Density-matrix bounds for the H₆²⁺ ladder as it expands, (4e, 6o)

The 6 protons form a 2 × 3 square grid, numbered row by row, with the spacing r = 0.8, 1, 1.3, 1.6, 2, 2.5 and 3 Å. At each point H is the Coulomb Hamiltonian of 4 electrons in all 6 orbitals of STO-6G, taken as natural orbitals of the lowest ¹Ag. The orbitals are instead those of ¹B₃g at 2.5 and 3 Å. This finite model is defined by its integrals in double precision, and its lower bounds say nothing about the continuum.

Orbitals at 1 Å (D2h labels; main atomic weights):
1 (ag): σ; H2/H5 1s 59%, H1/H3/H4/H6 1s 41%
2 (b₂u): σ
3 (b₁u): mixed; H1/H3/H4/H6 1s 59%, H2/H5 1s 41%
4 (b₃g): σ*
5 (ag): mixed; H1/H3/H4/H6 1s 59%, H2/H5 1s 41%
6 (b₁u): σ*; H2/H5 1s 59%, H1/H3/H4/H6 1s 41%

E(r) is H's lowest singlet eigenvalue, in millihartree (mEh) from −1.952 hartree. The correlation energy will mean its depth below Φ, the closed-shell determinant of these orbitals with most weight in that state (or the lowest, where none has any). How do the lower bounds hold up along this path, and do MP2 or coupled cluster fall below them?

Energy bounds are rounded outwards (lower ones down, upper ones up), and MP2, CCSD and CCSD(T) energies towards E. The bounds' gaps, and the percentages that follow, come from the printed numbers.

⟨H⟩ is linear in the one- and two-electron density matrices (the moments), so its minimum under conditions that every state obeys is a lower bound, here certified in interval arithmetic. The minimizing moments are called the optimum. With annihilators a, occupations n = a†a and their total N, ⟨B†B⟩ ≥ 0 for any linear combination B of monomials aa (D), a†a† (Q) or a†a (G). For aaa (T1) or a†aa (T2), the three-electron terms cancel in ⟨B†B + BB†⟩ ≥ 0. The moments are spin-invariant, and obey the sum rules ⟨X(N − 4)⟩ = ⟨XS_z⟩ = 0 for X = 1 or a†a.

Full CI gives the trial state Ψ, which is numerically exact, so the gaps below are the lower bounds' own slack.
r | state | natural occupations | weight of Φ | correlation energy | E ≤
0.8 Å | ¹Ag | 1.97 1.95 0.04 0.02 0.02 0.00 | 0.96 | 60.5 | 206.143
1 Å | ¹Ag | 1.95 1.92 0.06 0.03 0.03 0.01 | 0.94 | 75.2 | −75.539
1.3 Å | ¹Ag | 1.91 1.84 0.12 0.06 0.06 0.02 | 0.88 | 106 | −128.778
1.6 Å | ¹Ag | 1.83 1.72 0.19 0.11 0.10 0.04 | 0.79 | 150 | −54.180
2 Å | ¹Ag | 1.62 1.49 0.37 0.30 0.15 0.07 | 0.59 | 230 | 51.08
2.5 Å | ¹B₃g | 1.35 0.99 0.98 0.62 0.05 0.02 | < 0.01 | 359 | 113.39
3 Å | ¹B₃g | 1.18 0.99 0.98 0.78 0.04 0.03 | < 0.01 | 428 | 129.93
At 2 Å, 2.5 Å and 3 Å, Φ is a poor reference. It may lie well above the Hartree–Fock determinant, which would make the relative gaps there look smaller.

Lower bounds, with each gap as a share of the correlation energy:
r | DQ | DQG | DQG+T1 | DQG+T1+T2
0.8 Å | 143.2 (104%) | 202.41 (6.2%) | 204.821 (2.2%) | 206.099 (0.073%)
1 Å | −148.5 (97%) | −81.62 (8.1%) | −77.84 (3.1%) | −75.650 (0.15%)
1.3 Å | −223.2 (89%) | −140.67 (11%) | −133.83 (4.8%) | −129.207 (0.40%)
1.6 Å | −180.4 (84%) | −75.0 (14%) | −64.63 (7.0%) | −55.735 (1.0%)
2 Å | −102.6 (67%) | 23.5 (12%) | 32.78 (8.0%) | 44.92 (2.7%)
2.5 Å | −30.0 (40%) | 94.65 (5.2%) | 97.57 (4.4%) | 107.30 (1.7%)
3 Å | 8.7 (28%) | 118.13 (2.8%) | 118.81 (2.6%) | 126.87 (0.71%)
mean seconds | 0.03 | 0.05 | 0.09 | 0.3

Next is the DQG optimum, uncertified. An eigenvalue is the least value of a condition's mean square over B with coefficients of norm 1 (– if above −10⁻⁵). At 2 Å, 2.5 Å and 3 Å another singlet is so close that the optimum may resemble a mixture of states.
r | DQG gap | largest difference from Ψ's occupations | T1 eigenvalue | T2 eigenvalue | gap closed by T1
0.8 Å | 3.733 | 0.0065 | −0.0037 | −0.0052 | 65%
1 Å | 6.081 | 0.014 | −0.0068 | −0.0099 | 62%
1.3 Å | 11.892 | 0.043 | −0.016 | −0.024 | 58%
1.6 Å | 20.82 | 0.11 | −0.032 | −0.052 | 50%
2 Å | 27.58 | 0.14 | −0.072 | −0.096 | 34%
2.5 Å | 18.74 | 0.34 | −0.091 | −0.13 | 16%
3 Å | 11.80 | 0.25 | −0.077 | −0.16 | 5.8%

At 0.8 Å, Ψ has the leading weights |220000⟩ 0.960, |111100⟩ 0.010, |202000⟩ 0.0087 (digits are occupations of that point's natural orbitals, in order). The DQG optimum violates T2, for example on orbitals 1, 2 [σ] and 5 [mixed]. Take B₁ = a†₂↓a₅↑a₂↑ and B₂ = a†₅↓a₅↑a₁↑ (braces are anticommutators).
rounded mean of | Ψ | DQG
{B₁†, B₁} = n₂↑(1−n₂↓)n₅↑ + (1−n₂↑)n₂↓(1−n₅↑) = n₂↓ − n₂↑n₂↓ + n₂↑n₅↑ − n₂↓n₅↑ | 0.0053 | 0.0067
{B₂†, B₂} = n₁↑n₅↑(1−n₅↓) + (1−n₁↑)(1−n₅↑)n₅↓ | 0.0000 | 0.0003
{B₁†, B₂} = −[n₅↑ + (1−n₅↑)]a†₂↑a†₅↓a₂↓a₁↑ = −a†₂↑a†₅↓a₂↓a₁↑ | −0.0001 | −0.0032
For B = B₁ + 2B₂, the last column gives ⟨B†B + BB†⟩ = 0.0067 + 4×0.0003 − 4×0.0032 = −0.0049, against 0.0049 in Ψ. Alone, this 2×2 block, the better of two tried, gives E ≥ 202.72, closing 8.3% of the gap.

At 1 Å, Ψ has the leading weights |220000⟩ 0.936, |111100⟩ 0.016, |202000⟩ 0.013. The DQG optimum violates T2, for example on orbitals 1, 2 [σ] and 5 [mixed]. Take B₁ = a†₂↓a₅↑a₂↑ and B₂ = a†₅↓a₅↑a₁↑.
rounded mean of | Ψ | DQG
{B₁†, B₁} = n₂↑(1−n₂↓)n₅↑ + (1−n₂↑)n₂↓(1−n₅↑) = n₂↓ − n₂↑n₂↓ + n₂↑n₅↑ − n₂↓n₅↑ | 0.0084 | 0.0118
{B₂†, B₂} = n₁↑n₅↑(1−n₅↓) + (1−n₁↑)(1−n₅↑)n₅↓ | 0.0000 | 0.0006
{B₁†, B₂} = −[n₅↑ + (1−n₅↑)]a†₂↑a†₅↓a₂↓a₁↑ = −a†₂↑a†₅↓a₂↓a₁↑ | 0.0002 | 0.0064
For B = B₁ − 2B₂, the last column gives ⟨B†B + BB†⟩ = 0.0118 + 4×0.0006 − 4×0.0064 = −0.0114, against 0.0076 in Ψ. Alone, this 2×2 block gives E ≥ −80.99, closing 10% of the gap.

That optimum also violates T1, for example on orbitals 1, 2 [σ], 3 [mixed], 4 [σ*] and 5 [mixed]. Take B₁ = a₅↓a₅↑a₁↑, B₂ = a₄↓a₃↑a₂↑ and B₃ = a₃↓a₃↑a₁↑, with {B₁†, B₂} = 0.
rounded mean of | Ψ | DQG
{B₁†, B₁} = n₁↑n₅↑n₅↓ + (1−n₁↑)(1−n₅↑)(1−n₅↓) = 1 − n₁↑ − n₅↑ − n₅↓ + n₁↑n₅↑ + n₁↑n₅↓ + n₅↑n₅↓ | 0.0332 | 0.0304
{B₂†, B₂} = n₂↑n₃↑n₄↓ + (1−n₂↑)(1−n₃↑)(1−n₄↓) | 0.0236 | 0.0257
{B₃†, B₃} = n₁↑n₃↑n₃↓ + (1−n₁↑)(1−n₃↑)(1−n₃↓) | 0.0156 | 0.0122
{B₁†, B₃} = [n₁↑ + (1−n₁↑)]a†₅↑a†₅↓a₃↓a₃↑ = a†₅↑a†₅↓a₃↓a₃↑ | 0.0164 | 0.0190
{B₂†, B₃} = [n₃↑ + (1−n₃↑)]a†₂↑a†₄↓a₃↓a₁↑ = a†₂↑a†₄↓a₃↓a₁↑ | −0.0096 | −0.0102
For B = B₁ − B₂ − 2B₃, the last column gives ⟨B†B + BB†⟩ = 0.0304 + 0.0257 + 4×0.0122 − 4×0.0190 − 4×0.0102 = −0.0119, against 0.0152 in Ψ. Alone, this 3×3 block gives E ≥ −81.48, closing 2.3% of the gap.

At 2 Å, where the DQG gap is largest in mEh, Ψ has the leading weights |220000⟩ 0.595, |200200⟩ 0.111, |022000⟩ 0.108. The DQG optimum violates T2, for example on orbitals 1, 2 [σ] and 4 [mixed]. Take B₁ = a†₁↓a₄↑a₂↑ and B₂ = a†₄↓a₄↑a₂↑.
rounded mean of | Ψ | DQG
{B₁†, B₁} = (1−n₁↓)n₂↑n₄↑ + n₁↓(1−n₂↑)(1−n₄↑) = n₁↓ − n₁↓n₂↑ − n₁↓n₄↑ + n₂↑n₄↑ | 0.060 | 0.138
{B₂†, B₂} = n₂↑n₄↑(1−n₄↓) + (1−n₂↑)(1−n₄↑)n₄↓ | 0.014 | −0.004
{B₁†, B₂} = −[n₂↑n₄↑ − (1−n₂↑)(1−n₄↑)]a†₄↓a₁↓ = (1 − n₂↑ − n₄↑)a†₄↓a₁↓ | −0.018 | −0.065
The last column's −0.004 for B₂ is already impossible, and the cross term makes it worse. For B = B₁ + 2B₂, ⟨B†B + BB†⟩ = 0.138 − 4×0.004 − 4×0.065 = −0.138, against 0.044 in Ψ. Alone, this 2×2 block gives E ≥ 24.4, closing 3.3% of the gap.

That optimum also violates T1, for example on orbitals 1 [σ] and 3, 4 [mixed]. Take B₁ = a₄↓a₄↑a₁↑ and B₂ = a₃↓a₃↑a₁↑.
rounded mean of | Ψ | DQG
{B₁†, B₁} = n₁↑n₄↑n₄↓ + (1−n₁↑)(1−n₄↑)(1−n₄↓) = 1 − n₁↑ − n₄↑ − n₄↓ + n₁↑n₄↑ + n₁↑n₄↓ + n₄↑n₄↓ | 0.264 | 0.109
{B₂†, B₂} = n₁↑n₃↑n₃↓ + (1−n₁↑)(1−n₃↑)(1−n₃↓) | 0.026 | 0.011
{B₁†, B₂} = [n₁↑ + (1−n₁↑)]a†₄↑a†₄↓a₃↓a₃↑ = a†₄↑a†₄↓a₃↓a₃↑ | 0.011 | 0.081
In the last column the cross term's size exceeds the Cauchy–Schwarz limit √(0.109×0.011) = 0.035. For B = B₁ − B₂, ⟨B†B + BB†⟩ = 0.109 + 0.011 − 2×0.081 = −0.042, against 0.268 in Ψ. Alone, this 2×2 block gives E ≥ 23.9, closing 1.5% of the gap.

MP2, CCSD (iterated from the CISD amplitudes) and CCSD(T) are floating-point values for the same H, on the restricted Hartree–Fock solution that Φ relaxes to. A – means that the method was not run, the reference being too poor, or did not converge.
r | HOMO–LUMO gap (hartree) | MP2 | CCSD | CCSD(T)
0.8 Å | 0.58 | 223.3 | 206.51 | 206.229
1 Å | 0.49 | −52.6 | −74.76 | −75.351
1.3 Å | 0.37 | −94.5 | −126.6 | −128.26
1.6 Å | 0.28 | −5.9 | −48.4 | −53.05
2 Å | 0.20 | 115.8 | 66.6 | 51.58
2.5 Å | – | – | – | –
3 Å | – | – | – | –
All the values shown lie above the upper bounds, and so above E.

One point's lower bound and another's upper bound enclose E(3 Å) − E(1.3 Å), which the trial energies put at 258.708.
conditions | at least | at most | width over that
DQG | 118.13 − (−128.778) = 246.908 | 129.93 − (−140.67) = 270.6 | 9.2%
DQG+T1 | 118.81 − (−128.778) = 247.588 | 129.93 − (−133.83) = 263.76 | 6.3%
DQG+T1+T2 | 126.87 − (−128.778) = 255.648 | 129.93 − (−129.207) = 259.137 | 1.3%
DQG proves that 1.3 Å is the lowest of these points in this orbital space, whereas DQ cannot rule out 1 Å or 1.6 Å.